Cutting a C₁₄H₁₄ hydrocarbon with one hexagon into fragments: lower bounds in the Hubbard model

The molecule is C₁₄H₁₄, with the SMILES C=CC=CC=C1C=C(C=C)C=CC1=C. Its 14 carbons, numbered in that order, have one π orbital each, and the 14 bonds are 1–2–…–10, 11–12–13–14, 6–13 and 8–11. The Hamiltonian is H = −t Σ hᵢⱼ + U Σ nᵢ↑nᵢ↓, where hᵢⱼ = Σσ (c†ᵢσ cⱼσ + h.c.) hops along a bond. Here t = 1 and U = 8, so energies are in units of t.

We bound E₀, the lowest energy of this finite lattice model with 14 π electrons, using interacting pieces of at most six atoms.

Bounds are rounded outwards (lower ones down, upper ones up, after a tiny safety margin that can shift even round values). Gaps and percentages come from the printed numbers.

From above, the best determinant found, which breaks spin symmetry with |n↑ − n↓| up to 0.97, gives −3.434 and a matrix-product state of bond dimension 200 gives E₀ ≤ −4.572, with a hopping energy of −8.67. For a lower bound, put xᵢ = nᵢ − 1 and qᵢ = xᵢ²/2. Since Σxᵢ = 0, the on-site terms equal 8Σqᵢ. If H is cut into pieces, E₀ is at least the sum of their lowest eigenvalues, each taken over all electron numbers N and spins S (Anderson's bound).

Start with the bonds. Each term is shared equally among those of the 14 pieces that contain it. Like pieces share a row.

piece | how many | N, S | energy ≥
−h₁₂ + 8q₁ + 4q₂ | 2 | 2, 0 | −0.60556
−h₂₃ + 4(q₂ + q₃) | 4 | 2, 0 | −0.82843
−h₅₆ + 4q₅ + (8/3)q₆ | 6 | 2, 0 | −0.93675
−h₆,₁₃ + (8/3)(q₆ + q₁₃) | 1 | 2, 0 | −1.07037
−h₁₃,₁₄ + (8/3)q₁₃ + 8q₁₄ | 1 | 2, 0 | −0.66667

So E₀ ≥ −2×0.60556 − 4×0.82843 − 6×0.93675 − 1.07037 − 0.66667 = −11.88238. The pieces' ground states disagree: ⟨q₁₃⟩ is 0.050 in {13, 14} but 0.111 in {6, 13} (the trial state has 0.049). Moving a little of a term to the piece where it contributes the higher energy raises the sum.

The next table tunes the shares, then adds a free-electron piece that spans the whole graph (its minimum is −Σ|one-electron levels|), and then lets overlapping pieces trade terms Sᵢ·Sⱼ, xᵢxⱼ and longer hops that cancel in the sum. A piece that lies inside a larger one is dropped. A linking piece is a bond that those rings miss, with its neighbours if that makes at most six.

pieces | how many | atoms in each | equal | tuned | free piece | trades | gap/hopping energy | seconds
bonds | 14 | 2 | −11.883 | −11.599 | −10.961 | −10.961 | 74% | 2.9
stars (an atom and its neighbours) | 11 | 3–4 | −6.809 | −5.433 | −5.433 | −5.356 | 9.0% | 5.0
connected triples | 17 | 3 | −7.483 | −6.171 | −6.171 | −6.086 | 17% | 7.7
hexagons with linking pieces | 7 | 4–6 | −6.322 | −5.044 | −5.044 | −4.928 | 4.1% | 17
connected sets of four | 23 | 4 | −7.139 | −5.230 | −5.230 | −5.059 | 5.6% | 38
bonds with all their neighbours | 11 | 4–6 | −6.547 | −5.019 | −5.019 | −4.922 | 4.0% | 35

For the bonds with all their neighbours, the three steps remove 77%, 0% and 5% of the equal shares' gap.

Here is a whole certificate on the bonds with all their neighbours, with the shares from the column “tuned” rounded. A piece's slack is its mean in the trial state less its bound.

piece | copies | N, S | energy ≥ | slack
−(h₁₂ + h₂₃) − 0.41h₃₄ + 8(q₁ + q₂) + 7.01q₃ − 0.21q₄ | 1 | 4, 0 | −0.884 | 0.032
0.02(q₃ + q₄) | 1 | 2, 0 or 2, 1 | −0.001 | 0.002
−0.59h₃₄ − 0.94h₄₅ − 0.35h₅₆ + 0.97q₃ + 8.12q₄ + 6.08q₅ − 0.15q₆ | 1 | 4, 0 | −0.709 | 0.091
−0.06(h₄₅ + h₆,₁₃) − 0.14h₅₆ − 0.08h₆₇ + 0.07q₄ + 1.05q₅ + 1.11q₆ + 0.15q₇ − 0.01q₁₃ | 1 | 4, 0 or 6, 0 | −0.116 | 0.019
−0.5h₅₆ − 0.91h₆₇ − 0.4h₆,₁₃ − 0.41h₇₈ + 0.86q₅ + 6.98q₆ + 6.66q₇ + 0.11q₈ + 0.17q₁₃ | 1 | 5, 1/2 | −0.784 | 0.126
−0.01(h₅₆ + h₆₇ + h₁₂,₁₃) − 0.02(h₆,₁₃ + h₁₃,₁₄) + 0.01(q₅ + q₇) + 0.15q₆ + 0.16(q₁₃ + q₁₄) | 1 | 6, 0 | −0.024 | 0.002
0.03q₇ + 0.02q₈ | 1 | 2, 0 or 2, 1 | −0.001 | 0.003
−0.52h₆,₁₃ − 0.48h₁₁,₁₂ − 0.99h₁₂,₁₃ − 0.98h₁₃,₁₄ − 0.09q₆ + 0.4q₁₁ + 7.39q₁₂ + 7.68q₁₃ + 7.84q₁₄ | 1 | 4, 0 or 6, 0 | −1.029 | 0.056
−0.22h₇₈ − 0.74h₈₉ − 0.18h₈,₁₁ − h₉,₁₀ + 0.45q₇ + 2.95q₈ + 8.03q₉ + 8q₁₀ − 0.03q₁₁ | 1 | 5, 1/2 | −0.779 | 0.033
−0.37h₇₈ − 0.26h₈₉ − 0.82h₈,₁₁ − 0.52h₁₁,₁₂ + 0.7q₇ + 4.92q₈ − 0.03q₉ + 7.61q₁₁ + 0.59q₁₂ | 1 | 5, 1/2 | −0.704 | 0.091
0.02(q₁₁ + q₁₂) | 1 | 2, 0 or 2, 1 | −0.001 | 0.002

So E₀ ≥ −0.884 − 0.001 − 0.709 − 0.116 − 0.784 − 0.024 − 0.001 − 1.029 − 0.779 − 0.704 − 0.001 = −5.032. The slacks add up to 0.457, which is this certificate's gap up to rounding, and 28% of that lies in the piece on {5, 6, 7, 8, 13}. The best entry in the table of all the cuts gives −4.922 ≤ E₀ ≤ −4.572.